A ground-state bootstrap for the XXZ chain in a longitudinal field

Each site n ∈ ℤ has a spin ½, with Pauli matrices Xₙ, Yₙ, Zₙ, and

H = Σₙ [XₙXₙ₊₁ + YₙYₙ₊₁ − 0.25 ZₙZₙ₊₁ − 0.5 Zₙ].

Without a trial state, bound ⟨ZₙZₙ₊₁⟩ and the energy per site, e, in every translation-invariant ground state.

Bounds are rounded outwards (lower ones down, upper ones up). Widths and percentages come from the printed bounds.

A ground state is stationary and no local operator A can lower its energy, so ⟨[H, A]⟩ = 0 and ⟨A†[H, A]⟩ ≥ 0. Here

[H, Xₙ] = 2i(−0.5Yₙ − Yₙ₋₁Zₙ − 0.25Zₙ₋₁Yₙ − 0.25YₙZₙ₊₁ − ZₙYₙ₊₁),
[H, Yₙ] = 2i(0.5Xₙ + Xₙ₋₁Zₙ + 0.25Zₙ₋₁Xₙ + 0.25XₙZₙ₊₁ + ZₙXₙ₊₁),
[H, Zₙ] = 2i(−Xₙ₋₁Yₙ + Yₙ₋₁Xₙ + XₙYₙ₊₁ − YₙXₙ₊₁).

A semidefinite program over locally translation-invariant density matrices on three spins gives only ⟨ZₙZₙ₊₁⟩ ≥ −1. Each line adds one equation, or the real part of one inequality, rescaled and with its strings translated to the origin. It was picked for its gain and brevity, from up to 12 violated ones tried at that step. Its value at the previous optimum and the program's new bound follow. Any last steps that gained almost nothing are left out.
- A = Z₁ − Z₂ + 2iY₁X₂: ⟨2Z₁ − 7X₁X₂ − 7Y₁Y₂ + 5Z₁Z₂ − 2X₁X₃ − 2Y₁Y₃⟩ ≥ 4 (was −5.00), and now ⟨ZₙZₙ₊₁⟩ ≥ −0.738.

Starting afresh from e ≤ 1.600:
- A = Z₁ − Z₂ + 2iY₁X₂: ⟨2Z₁ − 7X₁X₂ − 7Y₁Y₂ + 5Z₁Z₂ − 2X₁X₃ − 2Y₁Y₃⟩ ≥ 4 (was −14.53), and now e ≤ 0.001.
- A = X₁X₂ + iX₁Y₂ + iY₁X₂: ⟨8Z₁ − 4X₁X₂ − 8Y₁Y₂ − Z₁Z₂ + 2Z₁Z₃ + 4Y₁Y₂Z₃ + 4Z₁Y₂Y₃ − 2Z₁Z₂Z₃⟩ ≥ 4 (was −2.00), and now e ≤ −0.188.
- A = X₁Y₂ + Y₁X₂ + 2iY₁Y₂: ⟨6Z₁ − 10X₁X₂ − 2Y₁Y₂ − Z₁Z₂ + Z₁Z₃ + 4X₁X₂Z₃ + 4Z₁X₂X₃ − 2Z₁Z₂Z₃⟩ ≥ 4 (was −3.41), and now e ≤ −0.325.
The short conditions tried left ⟨ZₙZₙ₊₁⟩ ≤ 1 almost or wholly unchanged.

The state may be averaged over complex conjugation and over the Pauli strings that commute with H, which settles many equations. With the remaining ones that fit the window (for single strings A within it), and the inequalities of all A on k adjacent spins, the bounds are as follows. Widths are those of e, relative to the estimate |e| ≈ 1.23577 from the trial state below.

spins | k | equations | ⟨ZₙZₙ₊₁⟩ | e | width / |e| | time
3 | 2 | 2 | −0.580 to 1 | −1.417 to −0.749 | 54% | 0.06 s
4 | 3 | 10 | −0.456 to 0.162 | −1.306 to −0.930 | 30% | 0.3 s
5 | 3 | 44 | −0.395 to 0.124 | −1.305 to −0.957 | 28% | 0.5 s
6 | 3 | 184 | −0.378 to 0.060 | −1.2713 to −0.991 | 23% | 9 s

A matrix-product state of bond dimension 32 has ⟨ZₙZₙ₊₁⟩ = −0.2581 and proves e ≤ −1.23577. On six spins:

conditions | ⟨ZₙZₙ₊₁⟩
equations only | −0.689 to 1
equations, k = 1 | −0.493 to 1
equations, k = 2 | −0.402 to 1
equations, k = 3 | −0.378 to 0.060
e ≤ −1.23577 only | −0.453 to −0.072
equations, k = 3, e ≤ −1.23577 | −0.378 to −0.091

On six spins positivity alone gives e ≥ −1.2719, and commutators raise that to −1.2713, closing about 2% of its gap to −1.23577. Without a trial state, the best bounds are −0.378 ≤ ⟨ZₙZₙ₊₁⟩ ≤ 0.060 and −1.2713 ≤ e ≤ −0.991. They come from the first table's row for six spins. The programs' certificates are not printed.